Two protons and three neutrons in the 0d5/2 shell with a delta force: bounds on the lowest I = 3/2, T = 1/2 level

Two protons and three neutrons occupy one j = 5/2 orbit, a finite basis of 12 states, as in the simplest model of ²¹Ne on a ¹⁶O core. In MeV,
H = −2 n₀ − 1.09 n₁ − 0.46 n₂ − 0.61 n₃ − 0.19 n₄ − 0.95 n₅,
where n_J counts the pairs of angular momentum J = 0, …, 5 (isospin 1 for even J, 0 for odd). The pair energies are those of an attractive contact force, scaled and rounded. Bound E, the lowest of the three levels with total spin I = 3/2 and isospin T = 1/2.

Bounds are rounded outwards (lower ones down, upper ones up), and the certificate's collected terms down. Gaps and percentages come from the printed numbers.

⟨H⟩ depends only on the mean n_J ≥ 0, so minimizing it under any conditions that every state obeys bounds E from below. There are 5·4/2 = 10 pairs, so E ≥ 10·(−2) = −20. Written as a sum over pairs, T² fixes Y = n₀ + n₂ + n₄ at T(T + 1)/2 + 3·5·3/8 = 6. Likewise I² fixes X = 2 n₁ + 6 n₂ + 12 n₃ + 20 n₄ + 30 n₅ at I(I + 1) + 5·3·j(j + 1) = 15/4 + 525/4 = 135. These sum rules give −14.45, at n₀ = 21/4, n₄ = 3/4 and n₅ = 4.

The square of the rank-k multipole operator (k = 2, …, 5) can't be negative. Recoupled into pairs, it is G_k = 5 + 2 Σ R_k(J) n_J ≥ 0, with R_k(J) = −6(−1)^J{5/2 5/2 J; 5/2 5/2 k} (a 6j symbol). The isovector one (k ≥ 1) is G′_k = 15 + 2 (Σ_(J even) − 3 Σ_(J odd)) R_k(J) n_J ≥ 0. The SO(5) quasi-spin Casimir gives n₀ = [(5 − v)(13 − v)/4 + t(t + 1) − 3/4]/6 at seniority v and reduced isospin t. State counting allows (v, t) = (3, 3/2), (3, 1/2) and (5, 1/2), with n₀ = 4/3, 5/6 and 0, so n₀ ≤ 4/3.

Of these 10 inequalities the minimum violates four. Each step imposes the violated one that raises the bound most. Bounds come from the unrounded minima.
1. Imposing n₀ ≤ 4/3 gives E ≥ −8.68, at n₀ = 4/3, n₁ = 13/28, n₂ = 14/3 and n₅ = 99/28. In its place, G₅ (which was −5.5) would give −11.27, G′₁ (which was −12) would give −12.12 and G₃ (which was −5.2) would give −12.36.
2. G′₁ = 15 − (70 n₀ − 186 n₁ + 46 n₂ − 66 n₃ − 10 n₄ + 150 n₅)/35 is −6.49 there. Imposing G′₁ ≥ 0 gives E ≥ −8.48, at n₀ = 4/3, n₁ ≈ 0.9710, n₂ ≈ 3.653, n₄ ≈ 1.013 and n₅ ≈ 3.029. In its place, G₅ (which was −0.32) would give −8.64.
Now all 10 hold. For a certificate, subtract the conditions with rounded multipliers, collect terms, and give all 10 pairs the lowest coefficient:
H ≥ H − 1.424 (4/3 − n₀) − 0.03125 G′₁ − 0.7743 (Y − 6) − 0.01571 (X − 135)
≥ 4.3992 − 1.2878 n₀ − 1.2875 n₁ − 1.2875 n₂ − 0.8575 n₃ − 1.2875 n₄ − 1.2874 n₅
≥ 4.3992 − 10·1.2878 ≥ −8.48.
Leaving out one group at a time, the linear program falls to −10.19 without seniority and to −8.64 without the G′_k, and can spare the even-rank G_k or the odd-rank G_k.

Trial states in this sector bound E from above. One of greatest G₂, with n_J ≈ 1.21, 1.10, 3.04, 0.43, 1.76, 2.48, gives E ≤ −7.95. The best I = 3/2, T = 1/2 vector in 33 determinants (30 ms), with n_J ≈ 1.29, 0.92, 3.02, 0.62, 1.69, 2.46, gives E ≤ −8.01. The best vector's excess of 0.47 MeV over −8.48 comes from the certificate's terms (multiplier times value in the unrounded state), led by 0.4303·0.615 for n₃ (56%), 0.03125·4.43 for G′₁ (29%) and 1.424·0.0388 for (4/3 − n₀) (12%). The other 3% is rounding and smaller terms.

For O of the form a†a†a† (T1) or a†a†a (T2), the three-body terms of O†O + OO† ≥ 0 cancel, which leaves 25 matrix conditions on the n_J, of size ≤ 6. Step 2 violates seven, above all T2 at rank 3/2 and isospin 3/2. That one implies 16 n₀ + 124 n₁ + 15 n₂ + 124 n₃ + 60 n₄ − 123 n₅ ≥ 0, where step 2 has −115, and this cut alone gives −8.34. With all 25, a minimum (uncertified) has n_J ≈ 1.33, 1.38, 2.78, 0.04, 1.89, 2.58.
conditions | E ≥ | gap | time
sum rules | −14.45 | 295% | <1 ms
linear program | −8.48 | 22% | 1 ms
+ T1 | −8.42 | 19% | 20 ms
+ T2 | −8.29 | 13% | 40 ms
Gaps to the upper bound are shares of the 2.18 MeV of binding below −5.83, the mean energy of all T = 1/2 states. So −8.29 ≤ E ≤ −8.01 MeV, with the lower bound from the T2 row, whose own certificate isn't printed.

For 5 nucleons and I = 3/2, each isospin has its own value of Y, and so its own two lower bounds and upper bound:
T | levels | linear program | + T1, T2 | E ≤
1/2 | 3 | −8.48 | −8.29 | −8.01
3/2 | 2 | −6.61 | −6.42 | −5.68
This proves that T = 1/2 lies lowest, by at least 1.59 MeV.